Second-order bounds on the dipole moment μ_y of the indole radical cation

The indole radical cation, C₈H₇N⁺, has the SMILES c1ccc2[nH]ccc2c1 when neutral, whose order numbers its heavy atoms. It is held planar, with these (y, z) in Å: C1 (−0.73, −2.10), C2 (0.67, −2.10), C3 (1.41, −0.88), C4 (0.69, 0.29), N5 (1.13, 1.63), C6 (0.07, 2.45), C7 (−1.12, 1.67), C8 (−0.73, 0.32), C9 (−1.45, −0.90). Hydrogens lie on the outer bisectors, with C–H = 1.09 Å and N–H = 1.01 Å. Ĥ is the Coulomb Hamiltonian of 7 of its 9 valence π electrons (54 electrons in all are frozen) in 8 orbitals: π₂² π₃² π₄² π₅¹ of Hartree–Fock (ROHF) in 6-31G, and the 4 virtual π combinations closest to the STO-3G space. Its rounded integrals define a finite-basis problem, not the continuum one. Energies are in Eh, with totals counted from E(ROHF) = −361.086 Eh. The spin-averaged Fock levels are π₂ −0.646 (19% on N5), π₃ −0.554, π₄ −0.499 (32% on C1), π₅ −0.354 (34% on C7), π₆ 0.010 (26% on C6), π₇ 0.078 (31% each on C1 and C4), π₈ 0.127 (28% on C7) and π₉ 0.286. Percentages are uncertified weights of orbitals on atoms and, below, of vectors in excitations i → a of the ROHF determinant (only the largest are listed).

ψ is the lowest of 2352 ²A″ states (in Cs), and A is the dipole moment μ_y, Σqy over all charges q, about the centre of nuclear charge (in D). Operators are projected on these states. Enclose ⟨A⟩ in ψ with a width quadratic in the error of the trial states φ: Ritz vectors in the Hartree–Fock determinant's Krylov spaces. A sharp floor under the second level may be used. Bounds are rounded outwards. Widths are taken from the printed bounds; other table entries, intermediate steps and diagnostics use unrounded values.

As exceptions, shares of the width and ratios quoted in the text come from the printed numbers. The bound s on the sine of φ's angle to ψ is rounded up.

The one-electron matrix of A has the rounded eigenvalues −6.7, −3.97, −3.2, −1.09, 2.72, 3.61, 5.11, 6.95, and the frozen electrons add −1.19. Filling the unrounded ones from either end with 4 up spins and 3 down spins gives A₋ = −30.1 ≤ A ≤ A₊ = 32.9. The second ²A″ level (79% π₄ → π₅), rounded down, is β = −0.026. A verified Cholesky factorization of Ĥ − β plus a rank-one term proves that only ψ lies below it (this step needs the whole matrix, and is not timed below). Let E and a be the means in φ, r = (Ĥ − E)φ, σ = ‖r‖ and f = (A − a)φ. By Temple and Eckart, the sine of φ's angle to ψ is at most s = σ/√(σ² + (β − E)²).

For x ⊥ φ, subtracting [Ĥ, |x⟩⟨φ| − |φ⟩⟨x|] from A leaves ⟨A⟩ unchanged since ψ is an eigenstate (the hypervirial theorem). In φ, the mean becomes a′ = a − 2⟨r, x⟩ and the spread ρ = ‖f − Kx‖, where K is Ĥ − E projected off φ. Splitting ψ along and across φ then puts ⟨A⟩ between a′ ∓ 2sρ + s²(A∓ − a′ ∓ 2σ‖x‖), and solving Kx ≈ f removes the term linear in s.

Krylov 12 has E = −0.0735 and σ = 0.003098, so s = 0.003098/√(0.003098² + 0.0475²) < 0.0652. It has a = 1.125, ‖f‖ = 6.401 and ⟨r, f⟩ = 0.00147. On f, K has mean 0.40514 and root mean square 0.42458, so the best multiple is x = (0.40514/0.42458²) f = 2.25 f, with ρ = 6.401×√(1 − (0.40514/0.42458)²) ≈ 1.9. With x minimizing ρ among m vectors f, Kf, …:
m | ms | ρ | ‖x‖ | a′ | 2sρ | lower | upper
0 | – | 6.40 | 0 | 1.125 | 0.833 | 0.1 | 2.1
1 | 22 | 1.92 | 14.4 | 1.119 | 0.249 | 0.73 | 1.51
2 | 57 | 1.11 | 16.4 | 1.116 | 0.145 | 0.83 | 1.40
4 | 100 | 0.565 | 18.0 | 1.113 | 0.0736 | 0.90 | 1.33
8 | 170 | 0.190 | 19.2 | 1.112 | 0.0247 | 0.95 | 1.28
16 | 270 | 0.0397 | 19.8 | 1.113 | 0.00517 | 0.97 | 1.26
32 | 420 | 0.000106 | 19.9 | 1.112 | 1.38×10⁻⁵ | 0.97 | 1.25

At m = 16 the bounds are 1.113 − 0.00517 − 0.00424×(31.21 + 0.12) and 1.113 + 0.00517 + 0.00424×(31.79 + 0.12). The two terms in ρ are then 3.6% of the width, against 83% at m = 0. The last x is 18% π₅ → π₆, 17% π₄ → π₆ and 15% π₂ → π₅, and its largest contributions to a′ − a are 0.0091 (π₃ → π₅), −0.0088 (π₅ → π₆) and −0.0044 (π₄ → π₆).

Diagonalization gives 1.112, from which these errors are counted. Trial states that give no bound, or are all but exact, are left out. Each row uses the first m within 15% of its best width (before clipping to A's range), and the last column divides its width by 0.383, the distance from ROHF's 0.729 to the uncertified true 1.112 (A₋ or A₊ marks a bound no better than that):
φ | dimension | σ | s | error of a | of the last a′ | width at m = 0 | m used | lower | upper | relative width
Krylov 2 | 2 | 0.0997 | 0.944 | −0.35 | −0.0021 | 63 | 1 | A₋ | A₊ | 160
Krylov 4 | 4 | 0.0313 | 0.566 | −0.25 | −0.0088 | 36 | 4 | −11 | 13 | 63
Krylov 6 | 6 | 0.0172 | 0.344 | −0.13 | −0.0038 | 18 | 4 | −3.2 | 5.4 | 22
Krylov 8 | 8 | 0.00874 | 0.182 | −0.038 | −0.0010 | 6.8 | 8 | −0.1 | 2.3 | 6.3
Krylov 12 | 12 | 0.00310 | 0.0652 | 0.013 | −1.3×10⁻⁵ | 2.0 | 16 | 0.97 | 1.26 | 0.76
Krylov 16 | 16 | 0.000849 | 0.0179 | 0.0042 | −4.9×10⁻⁶ | 0.49 | 16 | 1.100 | 1.124 | 0.063

From Krylov 4 to Krylov 16, s falls 32-fold, the plain width 73-fold and the corrected one 1000-fold. The ROHF value, 0.7285, is first excluded by Krylov 12, and Krylov 16 proves that correlation in this space raises ⟨A⟩ by 0.371 to 0.396 D. ⟨A⟩ is positive, as Krylov 12 is the first to prove. Of the uncertified shift, 0.383, changes of occupation (chiefly π₂ −0.040, π₃ −0.073, π₄ −0.078, π₆ +0.061 and π₇ +0.064) supply 0.045. The other 0.338 is off-diagonal, A_pq times the density matrix, with its largest terms from π₅–π₆ (2×2.35×0.0712 ≈ 0.33), π₃–π₅ (2×1.15×0.0849 ≈ 0.20) and π₅–π₈ (2×1.58×(−0.0357) ≈ −0.11).